Mean-field theory and entanglement in a compass model in a field on an open chain of three sites

Each site has a spin ½ with Pauli matrices X, Y, Z, and a string is a product of these. Is the lowest energy of a product of single-site states also a lower bound on the lowest eigenvalue E₀?
  (a) H = 2X₁X₂ + 2Z₂Z₃ − Y₁ − Y₂ − Y₃
  (b) H = Z₁Z₂ + 2X₂X₃ − Y₁ − Y₂ − Y₃
  (c) H = −4Z₁Z₂ − 4X₂X₃ − X₁ − X₂ − X₃

Bounds are rounded outwards (lower ones down, upper ones up). Percentages come from the rounded numbers as printed.

(a) Such a product, with Bloch vectors (xᵢ, yᵢ, zᵢ), has the energy E = 2x₁x₂ + 2z₂z₃ − y₁ − y₂ − y₃. Each vector has length at most 1, so with one Lagrange multiplier for each site,
  L = 2(x₁² + y₁²) + 3(x₂² + y₂² + z₂²) + 2(y₃² + z₃²) ≤ 7,
and completing the squares gives
  2E + L + 4/3 = 2(x₁ + x₂)² + x₂² + 2(z₂ + z₃)² + z₂² + (1/2)(2y₁ − 1)² + (1/2)(2y₃ − 1)² + (1/3)(3y₂ − 1)².
So every product of single-site states, and every mixture of them, has E ≥ −(7 + 4/3)/2 = −25/6 ≥ −4.1667.

Now allow entanglement, and take the state (unnormalized, with Z = 1 on ↑):
  4|↑↑↑⟩ + 7i|↑↑↓⟩ + 4i|↑↓↑⟩ − |↑↓↓⟩ + i|↓↑↑⟩ − 4|↓↑↓⟩ − 7|↓↓↑⟩ − 4i|↓↓↓⟩ on sites 1, 2 and 3, with ⟨Y₁⟩ = ⟨Y₃⟩ = 32/41, ⟨Y₂⟩ = 23/41, ⟨X₁X₂⟩ = ⟨Z₂Z₃⟩ = −24/41
This gives ⟨H⟩ = 2·(−24/41) + 2·(−24/41) − 32/41 − 23/41 − 32/41 = −183/41 ≤ −4.4634. That is 7.1% deeper than the bound on products. So mean-field theory gives no lower bound, and every ground state is entangled.

On any set of mutually anticommuting strings P, Σ⟨P⟩² ≤ 1, because the operator Σ⟨P⟩P has the mean Σ⟨P⟩² and squares to that same number. These inequalities can be added with weights. The weighted sets
  2 × {X₁X₂, Y₁}
  3 × {X₁X₂, Z₂Z₃, Y₂}
  2 × {Z₂Z₃, Y₃}
add up to 5⟨X₁X₂⟩² + 5⟨Z₂Z₃⟩² + 2⟨Y₁⟩² + 3⟨Y₂⟩² + 2⟨Y₃⟩² ≤ 7. By Cauchy–Schwarz, with each squared coupling divided by its coefficient in that sum,
  ⟨H⟩² ≤ 7·(4/5 + 4/5 + 1/2 + 1/3 + 1/2) = 308/15,
so all states have ⟨H⟩ ≥ −4.5314.

Hence −4.5314 ≤ E₀ ≤ −4.4634, a gap of 1.5% of the trial energy's depth below the spectrum's mean (at 0). Numerically (uncertified) E₀ ≈ −4.4641, so the lower bound has 99% of the slack.

(b) Here E = z₁z₂ + 2x₂x₃ − y₁ − y₂ − y₃. With
  L = (y₁² + z₁²) + 2(x₂² + y₂² + z₂²) + 2(x₃² + y₃²) ≤ 5,
we have
  2E + L + 2 = 2(x₂ + x₃)² + (y₁ − 1)² + (z₁ + z₂)² + z₂² + (1/2)(2y₂ − 1)² + (1/2)(2y₃ − 1)².
So every product of single-site states has E ≥ −(5 + 2)/2 = −7/2 = −3.5.

Now allow entanglement, and take the state:
  3|↑↑↑⟩ + i|↑↑↓⟩ + 2i|↑↓↑⟩ − 4|↑↓↓⟩ + 4i|↓↑↑⟩ − 2|↓↑↓⟩ − |↓↓↑⟩ − 3i|↓↓↓⟩ on sites 1, 2 and 3, with ⟨Y₁⟩ = 14/15, ⟨Y₂⟩ = 2/3, ⟨Y₃⟩ = 11/15, ⟨Z₁Z₂⟩ = −1/3, ⟨X₂X₃⟩ = −2/3
This gives ⟨H⟩ = −1/3 + 2·(−2/3) − 14/15 − 2/3 − 11/15 = −4. That is 14% deeper than the bound on products, so the ground state is entangled.

The weighted sets
  4 × {Z₁Z₂, Y₁}
  6 × {Z₁Z₂, X₂X₃, Y₂}
  5 × {X₂X₃, Y₃}
add up to 10⟨Z₁Z₂⟩² + 11⟨X₂X₃⟩² + 4⟨Y₁⟩² + 6⟨Y₂⟩² + 5⟨Y₃⟩² ≤ 15. By Cauchy–Schwarz,
  ⟨H⟩² ≤ 15·(1/10 + 4/11 + 1/4 + 1/6 + 1/5) = 713/44,
so all states have ⟨H⟩ ≥ −4.0255.

Hence −4.0255 ≤ E₀ ≤ −4, a gap of 0.64% of the trial energy's depth below the spectrum's mean (at 0). Numerically E₀ ≈ −4.0000, so the lower bound has all of the slack.

(c) Here E = −4z₁z₂ − 4x₂x₃ − x₁ − x₂ − x₃. With
  L = 3(x₁² + z₁²) + (13/2)(x₂² + z₂²) + (9/2)x₃² ≤ 14,
we have
  2E + L + 281/159 = (1/3)(3x₁ − 1)² + (1/3)(3z₁ − 4z₂)² + (7/6)z₂² + (1/18)(−8x₂ + 9x₃ − 2)² + (1/954)(53x₂ − 34)².
So every product of single-site states has E ≥ −(14 + 281/159)/2 = −2507/318 ≥ −7.8837.

Now allow entanglement, and take these blocks side by side:
  2|↑↑⟩ + |↑↓⟩ + |↓↑⟩ + 2|↓↓⟩ on sites 1 and 2, with ⟨X₁⟩ = ⟨X₂⟩ = 4/5, ⟨Z₁Z₂⟩ = 3/5
  |↑⟩ + |↓⟩ on site 3, with ⟨X₃⟩ = 1
A term's mean is the product of its parts' means in the blocks. This gives ⟨H⟩ = −4·(3/5) − 4·(4/5) − 4/5 − 4/5 − 1 = −41/5 = −8.2. That is 4.0% deeper than the bound on products, so the ground state is entangled.

The weighted sets
  1 × {Z₁Z₂, X₁}
  1 × {Z₁Z₂, X₂}
  1 × {X₃}
  4 × {Z₁Z₂, X₂X₃}
add up to 6⟨Z₁Z₂⟩² + 4⟨X₂X₃⟩² + ⟨X₁⟩² + ⟨X₂⟩² + ⟨X₃⟩² ≤ 7. By Cauchy–Schwarz,
  ⟨H⟩² ≤ 7·(16/6 + 16/4 + 1 + 1 + 1) = 203/3,
so all states have ⟨H⟩ ≥ −8.2260.

Hence −8.2260 ≤ E₀ ≤ −8.2, a gap of 0.32% of the trial energy's depth below the spectrum's mean (at 0). Numerically E₀ ≈ −8.2111, so the lower bound has 57% of the slack.